Electrons at fillings 1/9, 1/3 and 1/2 of the lowest Landau level, in an inversion layer

Spin-polarized electrons on the infinite plane are confined to the lowest Landau level, with ν particles per flux quantum. Lengths are in magnetic lengths ℓ, and energies in e²/ℓ. The Coulomb law is averaged over a frozen Fang–Howard profile of density ∝ z² exp(−z/0.2). The pair potential v(r) has the transform v̂(k) = (2π/k)(8 + 1.8k + 0.12k²)/(8(1 + 0.2k)³). We bound ε, the least interaction energy per particle less the uniform mean field, in this projected model.

Bounds are rounded outwards: lower ones and their terms down, and upper ones (the trial states' energies) up. Gaps and percentages come from the printed numbers.

The guiding centres Rⱼ have a structure factor s = ⟨|Σⱼ exp(ik·Rⱼ)|²⟩/N ≥ 0, averaged over angles and without the mean density's peak. Write x = k² and [f] = ∫s f exp(−x/2) dx. A particle has on average aₘ = 2ν − 2(−1)ᵐ + [Lₘ] ≥ 0 partners of relative angular momentum m, with Laguerre's Lₘ(x). The statistics make aₘ = 0 for even m. With U = v̂/(4π), ε = ε₀ + [U]/2, where ε₀ = −½∫U exp(−x/2) dx = −0.49104, rounded down. Since s ≥ 0, any W ≤ U has [W] ≤ [U]. A certificate is a W whose moment the constraints bound from below. Interval arithmetic proves each inequality for all x > 0.

Those are the pair constraints. For three-fermion operators O, ⟨O†O + OO†⟩ ≥ 0 gives matrix conditions on the same unknowns. T2 is for a pair with odd m and a hole with angular momentum j about it, up to some m + j. Its diagonal is aₘ/4 + [ψ] ≥ 1, where ψ = 2(i!/(i + l)!) xˡ Lᵢ⁽ˡ⁾(x)² exp(−x/2), i = min(m, j) and l = |m − j|. T1 is for three particles, up to some total angular momentum, and starts with 3a₁ + a₃ ≥ 16 − 16/(3ν).

ν = 1/9.
W = 0.418L₀ + 0.142L₁ + 0.062L₂ + 0.03L₃ + 0.012L₄ + 0.005L₅ = 0.669 − 0.429x + 0.274x²/2 − 0.128x³/6 + 0.037x⁴/24 − 0.005x⁵/120 ≤ U

x | 0.5 | 1.1 | 2 | 4.9 | 7 | 12.9
U | 0.5547 | 0.3372 | 0.2258 | 0.1182 | 0.0899 | 0.0549
W | 0.4862 | 0.3367 | 0.2117 | 0.1175 | 0.0629 | −0.0553

So [W] = 0.63 − 1.338ν + 0.142a₁ + 0.03a₃ + 0.005a₅, and ε ≥ −0.49104 + 0.24066 = −0.25038.

ν = 1/3. Use T2 for m = 1 and j = 2, with ψ = x(2 − x)² exp(−x/2). The optimum with pair constraints alone violates it, with a₁/4 + [ψ] = 0.851.
W = 0.312L₀ + 0.07275L₁ + 0.014L₂ + 0.002L₃ + 0.011ψ = 0.40075 − 0.10675x + 0.02x²/2 − 0.002x³/6 + 0.011ψ ≤ U

x | 0.5 | 1 | 2.4 | 4 | 6.1 | 13.3
U | 0.5547 | 0.3588 | 0.1988 | 0.1376 | 0.1000 | 0.0535
W | 0.3595 | 0.3103 | 0.1988 | 0.1362 | 0.0994 | −0.0102

So [W] = 0.5135 − 0.8015ν + 0.07a₁ + 0.002a₃ + 0.011(a₁/4 + [ψ] − 1), and ε ≥ −0.49104 + 0.12316 = −0.36788.

ν = 1/2. Use T2 for m = 1 and j = 4, with ψ = (1/12)x³(4 − x)² exp(−x/2). The optimum with pair constraints alone violates it, with a₁/4 + [ψ] = 0.568.
W = 0.29L₀ + 0.07375L₁ + 0.012L₂ + 0.023L₃ + 0.019ψ = 0.39875 − 0.16675x + 0.081x²/2 − 0.023x³/6 + 0.019ψ ≤ U

x | 0.5 | 1 | 2 | 2.9 | 4 | 5.4 | 7 | 10
U | 0.5547 | 0.3588 | 0.2258 | 0.1739 | 0.1376 | 0.1098 | 0.0899 | 0.0677
W | 0.3269 | 0.2773 | 0.2152 | 0.1732 | 0.1344 | 0.1085 | 0.0488 | −0.6680

So [W] ≥ 0.15341 + 0.019(a₁/4 + [ψ] − 1) + 0.023(3a₁ + a₃ − 16/3), and ε ≥ −0.49104 + 0.07670 = −0.41434.

Upper bounds come from Hartree–Fock states. Uniform occupation gives νε₀, and each density wave adds its direct energy less its exchange.

State | ν = 1/9 | ν = 1/3 | ν = 1/2
uniform occupation | −0.0545 | −0.1636 | −0.2455
stripes | −0.1964 (period 6.5) | −0.3099 (period 4.4) | −0.3603 (period 4.1)
triangular Wigner crystal | −0.2302 | −0.3357 | −0.3700
triangular crystal of 2-particle bubbles | −0.1234 | −0.3035 | −0.3634

Optimized lower bounds follow, first from the pair constraints up to a given m, and last with one group of them left out.

Constraints | ν = 1/9 | ν = 1/3 | ν = 1/2 | Time
s ≥ 0 alone | −0.4911 | −0.4911 | −0.4911 | –
m ≤ 1 | −0.3062 | −0.3780 | −0.4223 | 0.04 s
m ≤ 3 | −0.2649 | −0.3690 | −0.4223 | 0.04 s
m ≤ 5 | −0.2489 | −0.3690 | −0.4223 | 0.05 s
m ≤ 7 | −0.2417 | −0.3690 | −0.4189 | 0.06 s
m ≤ 11 | −0.2368 | −0.3681 | −0.4187 | 0.06 s
m ≤ 15 | −0.2361 | −0.3678 | −0.4187 | 0.08 s
m ≤ 19 | −0.2361 | −0.3677 | −0.4187 | 0.09 s
pairs and T1 to 15 | −0.2361 | −0.3677 | −0.4049 | 0.2 s
pairs and T2 to 4 | −0.2361 | −0.3667 | −0.4176 | 0.1 s
pairs and T2 to 10 | −0.2361 | −0.3621 | −0.4012 | 0.3 s
pairs and T1 to 15 and T2 to 16 | −0.2361 | −0.3604 | −0.4001 | 1.0 s
m ≤ 19 without the statistics' zeros | −0.2361 | −0.3687 | −0.4218 | –
m ≤ 19 without aₘ ≥ 0 | −0.3627 | −0.3948 | −0.4189 | –

With gaps relative to the best trial state's gain over uniform occupation:
At ν = 1/9, −0.2361 ≤ ε ≤ −0.2302 (3.4%); T1 and T2 add nothing visible to the pair constraints.
At ν = 1/3, −0.3604 ≤ ε ≤ −0.3357 (14%); T1 and T2 close 23% of the gap that pairs leave.
At ν = 1/2, −0.4001 ≤ ε ≤ −0.3700 (24%); T1 and T2 close 38% of the gap that pairs leave.

The first amplitudes at the relaxations' optima are uncertified, and 0 means under 0.0005.

m | 1 | 3 | 5 | 7
pseudopotential Vₘ | 0.428 | 0.274 | 0.217 | 0.185
ν = 1/9: aₘ with pair constraints | 0 | 0 | 0 | 0
with T1 and T2 | 0 | 0 | 0 | 0
in the best trial state | 0 | 0.0007 | 0.01 | 0.06
ν = 1/3: aₘ with pair constraints | 0 | 0.38 | 4.95 | 0.90
with T1 and T2 | 0 | 1.51 | 2.27 | 1.18
in the best trial state | 0.28 | 1.40 | 2.08 | 1.52
ν = 1/2: aₘ with pair constraints | 0.17 | 4.63 | 1.59 | 0
with T1 and T2 | 0.71 | 3.20 | 2.04 | 1.28
in the best trial state | 1.18 | 2.57 | 1.99 | 1.50